The Neumann gap of a decomino

· · · · A B
· C D E F ·
G H · · · ·
I J · · · ·

With ∂ψ/∂n = 0 on the boundary of these 10 unit squares, the continuum −∇² has λ₁ = 0. Bound λ₂. Where is its eigenfunction steepest?

Bounds are rounded outwards (lower ones down, upper ones up). Widths come from the printed bounds.

Let m be the mean of ψ on a square. Over adjacent pairs, Σ(m − m′)² ≤ ∫|∇ψ|², and the variance within the squares is at most ∫|∇ψ|²/π². Adding the variances between and within them gives 1/λ₂ ≤ 1/a + 1/π², where a is the gap of the squares' graph Laplacian.

Dropping IJ leaves a tree. Join every pair of squares by its path. By Cauchy–Schwarz, 10/a is at most the largest total length of the paths through one link.

link | smaller side | sizes | each side's summed distances to it | total length
CD | CGHIJ | 5, 5 | 8, 10 | 5×5 + 5×8 + 5×10 = 115
DE | ABEF | 4, 6 | 6, 13 | 4×6 + 6×6 + 4×13 = 112
CH | GHIJ | 4, 6 | 4, 15 | 4×6 + 6×4 + 4×15 = 108
EF | ABF | 3, 7 | 3, 19 | 3×7 + 7×3 + 3×19 = 99
AF | AB | 2, 8 | 1, 26 | 2×8 + 8×1 + 2×26 = 76
GH | GI | 2, 8 | 1, 22 | 2×8 + 8×1 + 2×22 = 68
AB | B | 1, 9 | 0, 34 | 9 + 34 = 43
GI | I | 1, 9 | 0, 30 | 9 + 30 = 39
HJ | J | 1, 9 | 0, 24 | 9 + 24 = 33

So a ≥ 2/23 and λ₂ ≥ 0.0861. The full Laplacian has the diagonal (2, 1, 2, 2, 2, 2, 2, 3, 2, 2). With 0.111 taken off it, the pivots are 1.89, 0.360, 1.89, 1.36, 1.15, −0.287, 1.89, 1.89, 1.21, 0.0073. Only F's is negative, so a > 0.111 and λ₂ ≥ 0.109. From above, try a bilinear ψ with these corner values:

  ·   ·   ·   ·  20  21  22
  ·  −8  −4   5  16  20  22
−15 −12  −7   5  14  17   ·
−16 −15 −15   ·   ·   ·   ·
−17 −16 −16   ·   ·   ·   ·

Summed from A to J, ∫|∇ψ|² = (84 + 16 + 196 + 684 + 610 + 112 + 52 + 244 + 12 + 6)/6 = 336, ∫ψ² = (13380 + 16264 + 2260 + 342 + 3904 + 10156 + 7594 + 5518 + 9222 + 8652)/36 = 2147 and ∫ψ = 1. Without its mean, ψ gives λ₂ ≤ 0.157. On triangles of diameter h, Crouzeix–Raviart elements with Liu's correction, and conforming linear ones, give these lower and upper bounds:

h | edges | lower | upper | width/upper | time
1 | 70 | 0.126 | 0.158 | 20% | 30 ms
1/2 | 260 | 0.134 | 0.147 | 8.8% | 20 ms
1/4 | 1000 | 0.1374 | 0.1422 | 3.4% | 30 ms
1/8 | 3920 | 0.1388 | 0.1407 | 1.4% | 0.2 s (also bounding λ₃ to λ₆)

As the last mesh also gives λ₃ ≥ 0.735, the level is simple. An accurate trial state spends these percentages of its kinetic energy in each square, uncertified:

 ·  ·  ·  ·  5  1
 · 14 30 26  9  ·
 2 12  ·  ·  ·  ·
<1  1  ·  ·  ·  ·

C, D and E take 70% of it, on 30% of the area.